Contact forces on a line: energy bounds for AAAABC with masses 1 : 1 : 1

Particles on a continuous line, at zero total momentum, have H = Σpᵢ²/2mᵢ − Σgᵢⱼ δ(xᵢ − xⱼ), with ħ = 1, masses m_A = 1, m_B = 1 and m_C = 1, and couplings g_AA = 1, g_AB = 1, g_AC = 1 and g_BC = −1. Like particles are bosons. Bound the bottom E of the spectrum of AAAABC, and test its stability.

Bounds given as decimals are rounded outwards (lower ones down, upper ones up), and decimal values of ε down. Percentages come from the printed numbers.

Pairs. If the kinetic energy is shared out as Σaᵢⱼpᵢⱼ², with pᵢⱼ conjugate to xᵢ − xⱼ, each attractive pair contributes at least −g²/4a. With μ the reduced mass, the naive a = 1/(10μ) drops the pairs' overall motion, and Hall and Post's a = (mᵢ + mⱼ)/(2μΣm) does not. Their optimized version also mixes spectators' momenta into each pᵢⱼ (particles are numbered alphabetically). Percentages are gaps to the best upper bound, relative to its size.
The attractive pairs AA, AB and AC get a = (1/5, 1/5, 1/5) and E ≥ 6 × (−5/4) + 4 × (−5/4) + 4 × (−5/4) = −35/2 (151%), or a = (1/3, 1/3, 1/3) and E ≥ 6 × (−3/4) + 4 × (−3/4) + 4 × (−3/4) = −21/2 (50%). With p₁₂ = (p₁ − p₂)/2, p₁₅ = (p₁ − p₅)/2 + (2/51)(p₂ + p₃ + p₄) + (3/34)p₆ and p₁₆ = (p₁ − p₆)/2 + (2/51)(p₂ + p₃ + p₄) + (3/34)p₅, the shares can be a = (0.34666, 0.36109, 0.36109), rounded down, and E ≥ −9.866 (41%).

Orderings. Cut space into the orderings of the particles, and split each contact's g into shares y and y′ for the two orderings that meet there. In one ordering, give the particles numbers u that step up by y from left to right. Completing the squares |∂ᵢΨ + 2mᵢuᵢΨ|², with Σmu shifted to 0, absorbs those shares and leaves the energy ε = −2[Σmu² − (Σmu)²/Σm], so E ≥ min ε. One choice is y = g/2. Another is Barta's, 2mᵢuᵢ = −∂ᵢ ln ψ for ψ = exp(−Σκᵢⱼ|xᵢ − xⱼ|) with κ = μg, and then ε is ψ's local energy. Mirror images are counted together.
Here κ = 1/2 (AA), 1/2 (AB), 1/2 (AC) and −1/2 (BC).
ordering | ε for y = g/2 | 2mu from ψ | its ε
AAAABC | −65/12 | −5/2, −3/2, −1/2, 1/2, 5/2, 3/2 | −35/4
AAAACB | −65/12 | −5/2, −3/2, −1/2, 1/2, 5/2, 3/2 | −35/4
AAABAC | −35/4 | −5/2, −3/2, −1/2, 3/2, 3/2, 3/2 | −31/4
AAABCA | −41/12 | −5/2, −3/2, −1/2, 3/2, 1/2, 5/2 | −35/4
AAACAB | −35/4 | −5/2, −3/2, −1/2, 3/2, 3/2, 3/2 | −31/4
AAACBA | −41/12 | −5/2, −3/2, −1/2, 3/2, 1/2, 5/2 | −35/4
AABAAC | −35/4 | −5/2, −3/2, 1/2, 1/2, 3/2, 3/2 | −27/4
AABACA | −35/4 | −5/2, −3/2, 1/2, 1/2, 1/2, 5/2 | −31/4
AABCAA | −11/4 | −5/2, −3/2, 1/2, −1/2, 3/2, 5/2 | −35/4
AACAAB | −35/4 | −5/2, −3/2, 1/2, 1/2, 3/2, 3/2 | −27/4
AACABA | −35/4 | −5/2, −3/2, 1/2, 1/2, 1/2, 5/2 | −31/4
ABAAAC | −35/4 | −5/2, −1/2, −1/2, 1/2, 3/2, 3/2 | −23/4
ABAACA | −35/4 | −5/2, −1/2, −1/2, 1/2, 1/2, 5/2 | −27/4
ACAAAB | −35/4 | −5/2, −1/2, −1/2, 1/2, 3/2, 3/2 | −23/4
BAAAAC | −35/4 | −3/2, −3/2, −1/2, 1/2, 3/2, 3/2 | −19/4
Halving is limited by AAABAC, where u = (0, 1/2, 1, 3/2, 2, 5/2) and E ≥ −2[55/4 − (15/2)²/6] = −35/4 (25%). Barta's choice is limited by AAAABC, and gives E ≥ −35/4 (25%).

Best shares. Maximizing min ε, with y + y′ ≥ g at each contact, is a convex problem, whose solution is rounded here. The last column compares its multipliers with the orderings' probabilities in the best one-term trial state, each rounded so that they add up to 1.
ordering | y | ε | probability
AAAABC | 0.5, 0.5, 0.5, 0.767, −0.5 | −7.031 | 0.064 / 0.052
AAAACB | 0.5, 0.5, 0.5, 0.767, −0.5 | −7.031 | 0.064 / 0.052
AAABAC | 0.5, 0.5, 0.717, 0.233, 0.097 | −7.035 | 0.068 / 0.064
AAABCA | 0.5, 0.5, 0.85, −0.5, 0.903 | −7.028 | 0.053 / 0.048
AAACAB | 0.5, 0.5, 0.717, 0.233, 0.097 | −7.035 | 0.068 / 0.064
AAACBA | 0.5, 0.5, 0.85, −0.5, 0.903 | −7.028 | 0.053 / 0.048
AABAAC | 0.5, 0.694, 0.283, 0.5, 0.176 | −7.035 | 0.073 / 0.074
AABACA | 0.5, 0.792, 0.15, 0.114, 0.824 | −7.033 | 0.058 / 0.055
AABCAA | 0.5, 0.886, −0.5, 0.886, 0.5 | −7.030 | 0.051 / 0.046
AACAAB | 0.5, 0.694, 0.283, 0.5, 0.176 | −7.035 | 0.073 / 0.074
AACABA | 0.5, 0.792, 0.15, 0.114, 0.824 | −7.033 | 0.058 / 0.055
ABAAAC | 0.686, 0.306, 0.5, 0.5, 0.239 | −7.034 | 0.080 / 0.090
ABAACA | 0.761, 0.208, 0.5, 0.208, 0.761 | −7.033 | 0.065 / 0.068
ACAAAB | 0.686, 0.306, 0.5, 0.5, 0.239 | −7.034 | 0.080 / 0.090
BAAAAC | 0.314, 0.5, 0.5, 0.5, 0.314 | −7.029 | 0.092 / 0.120
So E ≥ −7.035, and with six decimals in y, E ≥ −7.032 (0.66%, 0.1 s).

Upper bounds. The state exp(−Σ c × gap between neighbours) is continuous if each rate c depends only on the two groups that the gap separates, and an ordering then has weight Π1/c, as does its mirror image.
Barta's ψ has c = 5/2 (A|AAABC), 3/2 (B|AAAAC), 3/2 (C|AAAAB), 4 (AA|AABC), 3 (AB|AAAC), 3 (AC|AAAB), 4 (BC|AAAA), 9/2 (AAA|ABC) and 7/2 (AAB|AAC), and the weighted mean of its ε gives E ≤ −6.807. Rates (2.4, 1.8, 1.8, 3.9, 3.2, 3.2, 3.9, 4.3, 3.7) give −6.945, and a sum of six such terms gives −6.986 (12 s).

Result. The same method bounds the fragments, whose energies are the break-up thresholds. For the whole cluster, −7.032 ≤ E ≤ −6.986. The thresholds obey E(AAAAB) ≥ −5.000, E(AAAAC) ≥ −5.000, E(AAABC) ≥ −3.646 and E(AAAB) + E(AC) ≥ −2.750, and the rest are no lower than the last, so AAAABC is stable by at least 1.9.